Is there a complete gap above band 2 of a hexagonal lattice with plane group p31m?

An atom in the infinite continuum has H = −∇² + V with

V = 0.4 [cos x + cos y + cos(x − y)] − 0.2 [sin(2x − y) − sin(x − 2y) − sin(x + y)].

The coordinates are the phases bᵢ·r of the cell's reciprocal basis, so ∇² = ∂x² + ∂x∂y + ∂y², with energies in units of ħ²b₁²/2m. Reciprocal vectors G = (h, j) have integer entries, and |G|² = h² + hj + j². Bound Δ = min E₃(k) − max E₂(k), over the whole Brillouin zone of the primitive cell.

Bounds are rounded outwards (lower ones down, upper ones up), and squared distances are rounded up. Percentages and bounds on Δ come from the printed numbers, unless marked “before rounding” or “by slope”.

Term by term V ≥ −(0.4×3 + 0.2×3) = −1.8, and subdividing the cell proves V ≥ v = −0.673. Treated as separate oscillators (uncertified), the wells give Δ ≈ 0.31.

well at (in units of π) | per primitive cell | V | curvatures κ | quanta √(2κ) | lowest level
(0, 1.20) | 3 | −0.673 | 0.282, 1.23 | 0.751, 1.57 | 0.488
(2/3, 4/3) | 2 | −0.600 | 0.300, 0.300 | 0.775, 0.775 | 0.175

Symmetry and time reversal leave 1/12 of the zone, a triangle with corners Γ = (0, 0), M = (1/2, 0) and K = (1/3, 1/3), where |k|² ≤ 1/3. Plane waves up to a cutoff give upper bounds. On the rest H(k) ≥ d(G) = (|G| − |k|max)² − 0.673. If every d exceeds 0.8, subtracting Σ V|G⟩⟨G|V/(d − 0.8) over them (Schur) gives a lower matrix, whose levels below 0.8 are lower bounds at every k. Where a coarse search puts the edges, the two matrices give:

G² up to | waves | least d | E₂ at Γ | E₃ at K
3 | 13 | (√4 − 0.577)² − 0.673 ≈ 1.4 | [0.520, 0.601] | [0.428, 0.496]
4 | 19 | (√7 − 0.577)² − 0.673 ≈ 3.6 | [0.5818, 0.5883] | [0.4761, 0.4826]
13 | 55 | (√16 − 0.577)² − 0.673 ≈ 11.0 | [0.585370, 0.585372] | [0.478643, 0.478646]

With 55 waves, the symmetry points and corners show that Δ ≤ 0.479 − 0.585 = −0.106:

k | levels for V = 0 | lower bands, roughly | E₂ | E₃
Γ | 0, 1 (×6) | −0.18 | [0.585, 0.586] | [0.691, 0.692]
M | 1/4 (×2), 3/4 (×2) | −0.02 | [0.129, 0.130] | [0.589, 0.590]
K | 1/3 (×3) | 0.05 | [0.053, 0.054] | [0.478, 0.479]

In between, use that H(k) − |k|² is affine in k. Cut the domain into six cells and freeze the two lowest states of each centre. Their top Ritz value is at least E₂ and convex in k, so the corners prove E₂ ≤ 0.614:

corners | top Ritz value there
Γ, (1/8, 0), (1/24, 1/24) | 0.614, 0.481, 0.537
(1/24, 1/24), (1/8, 0), (1/12, 1/12) | 0.536, 0.480, 0.452
(1/12, 1/12), (1/4, 0), (1/6, 1/6) | 0.455, 0.345, 0.295
(1/8, 0), (1/4, 0), (1/12, 1/12) | 0.473, 0.331, 0.464
(1/6, 1/6), M, K | 0.302, 0.175, 0.097
(1/4, 0), M, (1/6, 1/6) | 0.329, 0.138, 0.322

For E₃, cut the domain afresh, and in each cell add to the lower matrix a large multiple of the projector on the centre's two lowest states. That has rank two, so the least eigenvalue μ is still at most E₃. For any point c, μ − |k − c|² is concave in k, so its least value at the corners bounds the whole cell. With rounded entries this gives E₃ ≥ 0.459:

corners | μ there | c | squared distance to c | least difference
Γ, M, (1/6, 1/6) | 0.641, 0.572, 0.565 | (0.32, 0) | 0.103, 0.033, 0.026 | 0.538
(1/6, 1/6), (1/3, 1/12), (1/4, 1/4) | 0.583, 0.562, 0.505 | (1/4, 1/4) | 0.021, 0.021, 0 | 0.505
(1/4, 1/4), (1/3, 1/12), K | 0.509, 0.553, 0.459 | K | 0.021, 0.063, 0 | 0.459
(1/3, 1/12), (5/12, 1/6), (1/3, 5/24) | 0.572, 0.519, 0.503 | (1/3, 5/24) | 0.016, 0.006, 0 | 0.503
(1/3, 1/12), M, (5/12, 1/6) | 0.576, 0.581, 0.512 | (5/12, 1/6) | 0.021, 0.021, 0 | 0.512
(1/3, 5/24), (5/12, 1/6), K | 0.505, 0.513, 0.465 | K | 0.016, 0.021, 0 | 0.465

Conversely, E₂ ≥ 0.5853701 at Γ and E₃ ≤ 0.4786458 at K, so Δ ≤ −0.1067243. The slack is the distance to that, as a share of its size. Now bisect the worst cell repeatedly, each half keeping its parent's bound if that is better. Here the corner values and distances aren't rounded. For comparison, the last column uses only that √(E + 0.673) has slope at most 1 in k, with at least as many cells.

cells | max E₂ ≤ | min E₃ ≥ | Δ ≥ | slack | time | Δ ≥, by slope
1 + 1 | 0.685 | 0.408 | −0.277 | 160% | 10 ms | −1.081
6 + 6 | 0.614 | 0.459 | −0.155 | 45% | 86 ms | −0.448
24 + 24 | 0.585372 | 0.478598 | −0.106774 | 0.047% | 0.4 s | −0.205
24 + 100 | 0.5853716 | 0.4786432 | −0.1067284 | 0.0038% | 1.0 s | −0.137

So −0.1067284 ≤ Δ ≤ −0.1067243, and the bands overlap. Before rounding, the cutoff's uncertainty in the two levels behind the upper bound makes up 93% of this interval. Discarding the cells whose bounds rule them out puts the maximum within 0.00057 of Γ and the minimum within 0.0023 of K, up to symmetry, so the overlap is indirect.

The same proof at other depths gives:

V scaled by | max E₂ | min E₃ | Δ
0.5 | [0.796, 0.797] | [0.470, 0.471] | [−0.327, −0.325]
1 | [0.5853701, 0.5853716] | [0.4786432, 0.4786458] | [−0.1067284, −0.1067243]
1.5 | [0.368, 0.369] | [0.389, 0.390] | [0.020, 0.022]
2 | [0.147, 0.148] | [0.244, 0.245] | [0.096, 0.098]

The gap opens between 1 and 1.5 times this depth.